Li²⁺ in a spherical cavity with a harmonic potential: hypervirial bounds

In atomic units, H = −½∇² − 3/r + ½r² acts in the 3D continuum region r < 2, with ψ = 0 at r = 2. Use moments of the density to locate E, the lowest level with ℓ = 1, and its force on the wall at r = R = 2, meaning −∂E/∂R at fixed potential. Levels are counted within that sector.

Bounds, including intermediate ones, are rounded outwards (lower ones down, upper ones up). Gaps come from the printed numbers.

With r = 2x and e = 8E, u = r × (radial function) obeys −u″ + Qu = eu, where Q = 2/x² − 12/x + 16x². Let ∫u² dx = 1 and w = u′(1)². For g(0) = 0, the commutator with g∂ + ∂g gives ⟨Dg⟩ = g(1)w, where Dg = ½g‴ + 2(e − Q)g′ − Q′g. So
  g = x: w = 2e + 12⟨1/x⟩ − 64⟨x²⟩
  g = x²: w = 4e⟨x⟩ − 4⟨1/x⟩ + 36 − 96⟨x³⟩
  g = x³: w = 6e⟨x²⟩ − 5 + 60⟨x⟩ − 128⟨x⁴⟩
  g = x⁴: w = 8e⟨x³⟩ + 84⟨x²⟩ − 160⟨x⁵⟩
  g = x⁵: w = 10e⟨x⁴⟩ + 14⟨x²⟩ + 108⟨x³⟩ − 192⟨x⁶⟩
  g = x⁶: w = 12e⟨x⁵⟩ + 40⟨x³⟩ + 132⟨x⁴⟩ − 224⟨x⁷⟩
  g = x⁷: w = 14e⟨x⁶⟩ + 81⟨x⁴⟩ + 156⟨x⁵⟩ − 256⟨x⁸⟩
  g = x⁸: w = 16e⟨x⁷⟩ + 140⟨x⁵⟩ + 180⟨x⁶⟩ − 288⟨x⁹⟩
If Dg > 0 inside and g(1) ≤ 0, the two sides have opposite signs, so no level has that e. Dg is linear in e, so checking two energies excludes all between. The windows below are placed knowing the levels, from local-energy bounds.

The term ½r² is at least 0. Removing the wall at r = 2 lowers every level, to the Coulomb level n = 1 + 1 = 2, so E ≥ −3²/(2·2²) = −1.125. The search therefore starts at e = −9.

g = x + 2x² − 29x³ + 65x⁴ − 58x⁵ + 19x⁶ has g(1) = 0 and
  x·Dg = e(2x + 8x² − 174x³ + 520x⁴ − 580x⁵ + 228x⁶) + 4 + 217x − 1740x² + 4584x³ − 5696x⁴ + 6220x⁵ − 10400x⁶ + 11136x⁷ − 4256x⁸.
At e = −9 that is 4 + 199x − 1812x² + 6150x³ − 10376x⁴ + 11440x⁵ − 12452x⁶ + 11136x⁷ − 4256x⁸, which stays above 2.9 on 0 < x < 1, coming closest near x = 0.68.
At e = −5 that is 4 + 207x − 1780x² + 5454x³ − 8296x⁴ + 9120x⁵ − 11540x⁶ + 11136x⁷ − 4256x⁸, which stays above 0.25 on 0 < x < 1, coming closest near x = 0.41.
This excludes −9 ≤ e ≤ −5.

g = 3x + 9x² − 106x³ + 213x⁴ − 143x⁵ + 24x⁷ has g(1) = 0 and
  x·Dg = e(6x + 36x² − 636x³ + 1704x⁴ − 1430x⁵ + 336x⁷) + 854x − 6360x² + 15698x³ − 16308x⁴ + 15512x⁵ − 30336x⁶ + 27456x⁷ − 6144x⁹.
At e = −5 that is 824x − 6540x² + 18878x³ − 24828x⁴ + 22662x⁵ − 30336x⁶ + 25776x⁷ − 6144x⁹, which stays above 1.1x on 0 < x < 1, coming closest near x = 0.70.
At e = −4 that is 830x − 6504x² + 18242x³ − 23124x⁴ + 21232x⁵ − 30336x⁶ + 26112x⁷ − 6144x⁹, which stays above 1.1x on 0 < x < 1, coming closest near x = 0.69.
This excludes −5 ≤ e ≤ −4.

g = x + 2x² − 225x³ + 1265x⁴ − 2839x⁵ + 3139x⁶ − 1716x⁷ + 373x⁸ has g(1) = 0 and
  x·Dg = e(2x + 8x² − 1350x³ + 10120x⁴ − 28390x⁵ + 37668x⁶ − 24024x⁷ + 5968x⁸) + 4 + 1197x − 13500x² + 66450x³ − 181244x⁴ + 304152x⁵ − 417876x⁶ + 612228x⁷ − 703136x⁸ + 439296x⁹ − 107424x¹⁰.
At e = 9 that is 4 + 1215x − 13428x² + 54300x³ − 90164x⁴ + 48642x⁵ − 78864x⁶ + 396012x⁷ − 649424x⁸ + 439296x⁹ − 107424x¹⁰, which stays above 0.4 on 0 < x < 1, coming closest near x = 0.58.
At e = 16 that is 4 + 1229x − 13372x² + 44850x³ − 19324x⁴ − 150088x⁵ + 184812x⁶ + 227844x⁷ − 607648x⁸ + 439296x⁹ − 107424x¹⁰, which stays above 0.41 on 0 < x < 1, coming closest near x = 0.71.
This excludes 9 ≤ e ≤ 16.

Local-energy bounds show that the lowest level is the only one between e = −4 and 9, with the next Δ ≈ 35.5 higher. For each degree of g, linear programs extend chains of excluded windows inwards from those two values until the steps become small, each aimed part of the way to the known level and checked exactly. On what is left, any g with g(1) = 1 puts w between the extremes of Dg.
degree | new windows | e ≥ | e ≤ | gap/Δ | w ≥ | w ≤ | seconds
4 | 0 | −4 | 9 | 0.37 | 0 | 27 | 0.06
6 | 1 | −4 | 9 | 0.37 | 5 | 26 | 0.09
8 | 10 | −0.9 | 1.6 | 0.070 | 10.5 | 13.9 | 0.2
10 | 16 | 0.38 | 0.59 | 0.0059 | 12.26 | 12.52 | 0.4
12 | 14 | 0.451 | 0.495 | 0.0012 | 12.345 | 12.401 | 0.5
14 | 28 | 0.4596 | 0.4655 | 1.7e-4 | 12.3561 | 12.3637 | 1
16 | 8 | 0.4603 | 0.4635 | 9.0e-5 | 12.3570 | 12.3610 | 0.6
The best of these give 0.05753 ≤ E ≤ 0.05794, and the force w/(2R³) = w/16 lies between 0.77231 and 0.77257.

The eigenfunction has e ≈ 0.46, ⟨1/x⟩ ≈ 2.369, ⟨x⟩ ≈ 0.4882 and ⟨x²⟩ ≈ 0.2656 (uncertified), so the first relation reads w ≈ 0.92 + 28.43 − 17.00 ≈ 12.4.